Quantum Max Cut on a graph with 10 vertices and 18 edges, with weights

On 10 qubits, hᵢⱼ = (1 − SWAPᵢⱼ)/2 projects on a singlet. Bound the top eigenvalue λ of Σ w hᵢⱼ over the 18 edges:
w = 2 on 1–3, 2–3, 3–7, 4–6, 5–6, 6–7, 7–8, 8–9, 8–10
w = 1 on 1–2, 1–8, 2–8, 3–4, 3–5, 4–5, 6–9, 6–10, 9–10

Bounds are rounded outwards (lower ones down, upper ones up). Percentages come from the printed bounds, and the share of λ that the matching achieves is rounded down.

Any state's score bounds λ from below. A maximum cut, {1,2,4,5,7,9,10} | {3,6,8}, misses 1–2, 4–5, 9–10, and scores 24/2 as a product state. Singlets on the matching 1–2, 3–7, 4–6, 8–10 leave 1/4 on the other edges, and score 7 + 20/4 = 12.

From above, a star of d edges has Σh ≤ (d+1)/2, so the positive parts of 2⟨h⟩ − 1 form a fractional matching. Its dual, yᵢ + yⱼ ≥ w with y = 3/2 on {3,6,8} and 1/2 on {1,2,4,5,7,9,10}, gives λ ≤ (27 + 8)/2 = 17.5.

Squares of Hermitian operators are nonnegative, and expand by h² = h and {hᵢⱼ, hᵢₖ} = (hᵢⱼ + hᵢₖ − hⱼₖ)/2. Images are under the 24 symmetries generated by (4 5), (9 10), (1 2) and (1 4 9)(2 5 10)(3 6 8).
  (3 − (h₁,₃ + h₂,₃ + h₃,₄ + h₃,₅ + h₃,₇))² = 9 − 3(h₁,₃ + h₂,₃ + h₃,₄ + h₃,₅ + h₃,₇) − 0.5(h₁,₂ + h₁,₄ + h₁,₅ + h₁,₇ + h₂,₄ + h₂,₅ + h₂,₇ + h₄,₅ + h₄,₇ + h₅,₇), weight 6, 3 images
  (8 − 3(h₁,₃ + h₂,₃ + h₃,₇) − 2(h₃,₄ + h₃,₅))² = 64 − 24(h₁,₃ + h₂,₃ + h₃,₇) − 17(h₃,₄ + h₃,₅) − 4.5(h₁,₂ + h₁,₇ + h₂,₇) − 3(h₁,₄ + h₁,₅ + h₂,₄ + h₂,₅ + h₄,₇ + h₅,₇) − 2h₄,₅, weight 12, 3 images
  (2 − (h₃,₇ + h₆,₇ + h₇,₈))² = 4 − 2(h₃,₇ + h₆,₇ + h₇,₈) − 0.5(h₃,₆ + h₃,₈ + h₆,₈), weight 69
  (3 − 2(h₁,₂ + h₁,₃ + h₂,₃))² = 9 − 6(h₁,₂ + h₁,₃ + h₂,₃), weight 23, 3 images
The weighted sum is ≥ 0, with constant 3×6×9 + 3×12×64 + 69×4 + 3×23×9 = 3363. Dropping non-edges, each coefficient of −h should reach 222w:
  1–2, 4–5, 9–10: 2×6×0.5 + 12×4.5 + 12×2 + 23×6 = 222
  1–3, 2–3, 4–6, 5–6, 8–9, 8–10: 6×3 + 12×24 + 23×6 = 444
  1–8, 2–8, 3–4, 3–5, 6–9, 6–10: 6×3 + 12×17 = 222
  3–7, 6–7, 7–8: 6×3 + 12×24 + 69×2 = 444
So λ ≤ 3363/222 < 15.1487.

Diagonalization certifies 14.47361 ≤ λ ≤ 14.47362. Measured from the lower end, the stars are 21% off and these squares 4.7%. At level k of a hierarchy, a semidefinite program finds the best sum of squares of degree-k polynomials in Paulis or swaps:
  Pauli level 1 (8 moments): λ ≤ 22.5001, 55% off
  swap level 1 (75 moments): λ ≤ 14.5430, 0.48% off
  Pauli level 2 (75 moments): λ ≤ 14.5105, 0.25% off
  swap level 1 plus products of two edges (235 moments, 0.2 s): λ ≤ 14.47362, <0.001% off

Uncertified ⟨h⟩ at swap level 1 (in brackets, the top eigenstate), for one edge of each symmetry class: 0.11 (0.00) on 1–2, 0.63 (0.65) on 1–3, 0.49 (0.51) on 1–8, 0.61 (0.59) on 3–7.

Total spin 5 scores 0. For each lower total spin S, the top eigenvalue, and its bound from swap level 1 with ⟨hS²⟩ = S(S+1)⟨h⟩ imposed:
  S = 4, irrep [9,1], dimension 10 − 1 = 9: 6; bound 6.001
  S = 3, irrep [8,2], dimension 45 − 10 = 35: 10.743; bound 10.899
  S = 2, irrep [7,3], dimension 120 − 45 = 75: 14.474; bound 14.516
  S = 1, irrep [6,4], dimension 210 − 120 = 90: 13.882; bound 14.172
  S = 0, irrep [5,5], dimension 252 − 210 = 42: x/2 ≈ 13.153, where x³ − 60x² + 1165x − 7330 = 0; bound 13.463
Only S = 2 has a bound reaching λ.

By the printed squares alone, the matching achieves 12/15.1487 ≥ 79.2% of λ.